Ground-state bootstrap of an anharmonic well in a magnetic field

A spinless particle of unit mass and charge moves in ℝ², with ħ = 1, in a uniform field B = 1 across the plane. H = ½(p − A)² + V, with A = ½B(−y, x) and
  V = −0.5(x² + y²) + 0.5(x² + y²)² + 0.5x².
Bound the ground energy E₀ on both sides.

Bounds, including those on V and trial energies, are rounded outwards (lower ones down, upper ones up). Widths, growth factors and percentages come from the printed numbers, and keep two significant digits.

Expanded,
  H = 0.5p_x² + 0.5p_y² − 0.5xp_y + 0.5yp_x + 0.5x⁴ + x²y² + 0.5y⁴ + 0.125x² − 0.375y².
Means are averaged over the symmetries (x, y) → (−x, −y); y → −y with complex conjugation. The equations of motion are
  i[H, x] = p_x + 0.5y
  i[H, y] = p_y − 0.5x
  i[H, p_x] = 0.5p_y − 2x³ − 2xy² − 0.25x
  i[H, p_y] = −0.5p_x − 2x²y − 2y³ + 0.75y
and stationarity gives
  O = xy: ⟨xp_y⟩ + ⟨yp_x⟩ − 0.5⟨x²⟩ + 0.5⟨y²⟩ = 0
  O = xp_x: ⟨p_x²⟩ + 0.5⟨xp_y⟩ + 0.5⟨yp_x⟩ − 2⟨x⁴⟩ − 2⟨x²y²⟩ − 0.25⟨x²⟩ = 0
  O = yp_y: ⟨p_y²⟩ − 0.5⟨xp_y⟩ − 0.5⟨yp_x⟩ − 2⟨x²y²⟩ − 2⟨y⁴⟩ + 0.75⟨y²⟩ = 0
No operator lowers the ground energy, so ⟨O†[H, O]⟩ ≥ 0:
  O = x − iy: −⟨xp_y⟩ + ⟨yp_x⟩ + 0.5⟨x²⟩ + 0.5⟨y²⟩ + 1 ≥ 0
  O = p_x + ip_y: −0.5⟨p_x²⟩ − 0.5⟨p_y²⟩ + 2⟨x³p_y⟩ − 2⟨x²yp_x⟩ + 2⟨xy²p_y⟩ − 2⟨y³p_x⟩ + 0.25⟨xp_y⟩ + 0.75⟨yp_x⟩ + 4⟨x²⟩ + 4⟨y²⟩ − 0.25 ≥ 0
  O = p_x − ip_y: 0.5⟨p_x²⟩ + 0.5⟨p_y²⟩ − 2⟨x³p_y⟩ + 2⟨x²yp_x⟩ − 2⟨xy²p_y⟩ + 2⟨y³p_x⟩ − 0.25⟨xp_y⟩ − 0.75⟨yp_x⟩ + 4⟨x²⟩ + 4⟨y²⟩ − 0.25 ≥ 0
  O = p_x − ix: −⟨p_x²⟩ + 0.5⟨xp_y⟩ − 0.5⟨yp_x⟩ − 2⟨x⁴⟩ − 2⟨x²y²⟩ + 2.75⟨x²⟩ + ⟨y²⟩ + 0.625 ≥ 0
  O = p_y − iy: −⟨p_y²⟩ + 0.5⟨xp_y⟩ − 0.5⟨yp_x⟩ − 2⟨x²y²⟩ − 2⟨y⁴⟩ + ⟨x²⟩ + 3.75⟨y²⟩ + 0.125 ≥ 0
Products of x and p are Weyl-ordered.

The lowest Landau level and V ≥ −0.126, which a sum of squares proves, give E₀ ≥ 0.374. With mixed moments, H equals 0.8 + Σ v†Gv, where the positive pivots of G's Gaussian elimination show that it is a sum of squares:
  v = (x² + y², 1), G = [0.5, −0.44; −0.44, 0.4], pivots ≈ 0.50, 0.013
    v†Gv = 0.5x⁴ + x²y² + 0.5y⁴ − 0.88x² − 0.88y² + 0.4
  v = (p_y, ip_x, iy, x), G = [0.5, −0.21, −0.5, −0.25; −0.21, 0.5, 0.25, 0.7; −0.5, 0.25, 0.505, 0.31; −0.25, 0.7, 0.31, 1.005], pivots ≈ 0.50, 0.41, 0.0011, 0.016
    v†Gv = 0.5p_x² + 0.5p_y² − 0.5xp_y + 0.5yp_x + 1.005x² + 0.505y² − 1.2
So E₀ ≥ 0.8.

By themselves, squares O†O with O above weight 2 add nothing, since their leading terms can't cancel. They count in the rows that impose both ⟨O†O⟩ ≥ 0 and ⟨O†[H, O]⟩ ≥ 0. The weights are 1 for x and y and 2 for each momentum. The table has the least and greatest ⟨H⟩ that the constraints allow, for all O up to a weight, from exactly checked semidefinite duals. The width between them is relative to E₀ − min V ≈ 1.21.

constraints | free moments | lower | upper | width | seconds
squares only | 9 | 0.82 | none | — | 0.02
both, weight 2 | 7 | 0.82 | 1.43 | 0.50 | 0.03
both, weight 3 | 15 | 1.0773 | 1.119 | 0.034 | 0.06
both, weight 4 | 24 | 1.0802327 | 1.08042 | 1.5×10⁻⁴ | 0.2
both, weight 5 | 39 | 1.08024015 | 1.08024035 | 1.7×10⁻⁷ | 0.6

A trial state with 46 oscillator states a mode gives E₀ ≤ 1.08024017. With constraints left out at weight 4, each bound's distance from the opposite end of the best interval, [1.08024015, 1.08024017], grows by the factor in brackets:

restriction | lower | upper
momenta appear in no product | 1.067 (×1800) | 1.42 (×1900)
no product of two momenta | 1.08012 (×16) | 1.08069 (×2.5)
no O above weight 2 mixes variables | 1.0724 (×1000) | 1.107 (×150)
⟨O†[H, O]⟩ ≥ 0 only to weight 3, stationarity kept | 1.0773 (×390) | 1.119 (×220)
⟨O†O⟩ only to weight 3 | 1.0791 (×150) | 1.0894 (×51)

With ⟨H⟩ at most the trial state's energy, the constraints bound other means, beside uncertified values.

mean of | certified at weight 4 | an optimum with squares only
L = xp_y − yp_x | [0.004030, 0.004051] | 0.019
x² + y² | [0.68567, 0.68578] | 0.87
x² − y² | [−0.07379, −0.07368] | −0.18
(x² + y²)² | [0.86034, 0.86040] | 0.76

The trial states (x + iy)ᵐ exp(−(x² + y²)/4v) have energies
  m = 0: 0.25/v − 0.25v + 4v² ≤ 1.111 at v = 0.33
  m = 1: 0.5/v − 0.5 − 0.5v + 12v² ≤ 2.087 at v = 0.28
At B = 0, weight 4 and a trial state put the ground energy in [0.993787, 0.993797], so the diamagnetic shift is in [0.0864431, 0.0864532]. Keeping the zero-field state adds B²⟨x² + y²⟩/8 ≈ 0.08922, which is 3.2% above the shift's upper bound. In other fields, at weight 4:

B | E₀ | ⟨xp_y − yp_x⟩
0.5 | [1.01573, 1.01608] | [0.0019, 0.0021]
1.5 | [1.18356, 1.18367] | [0.0062, 0.0064]
2 | [1.320387, 1.320440] | [0.0087, 0.0089]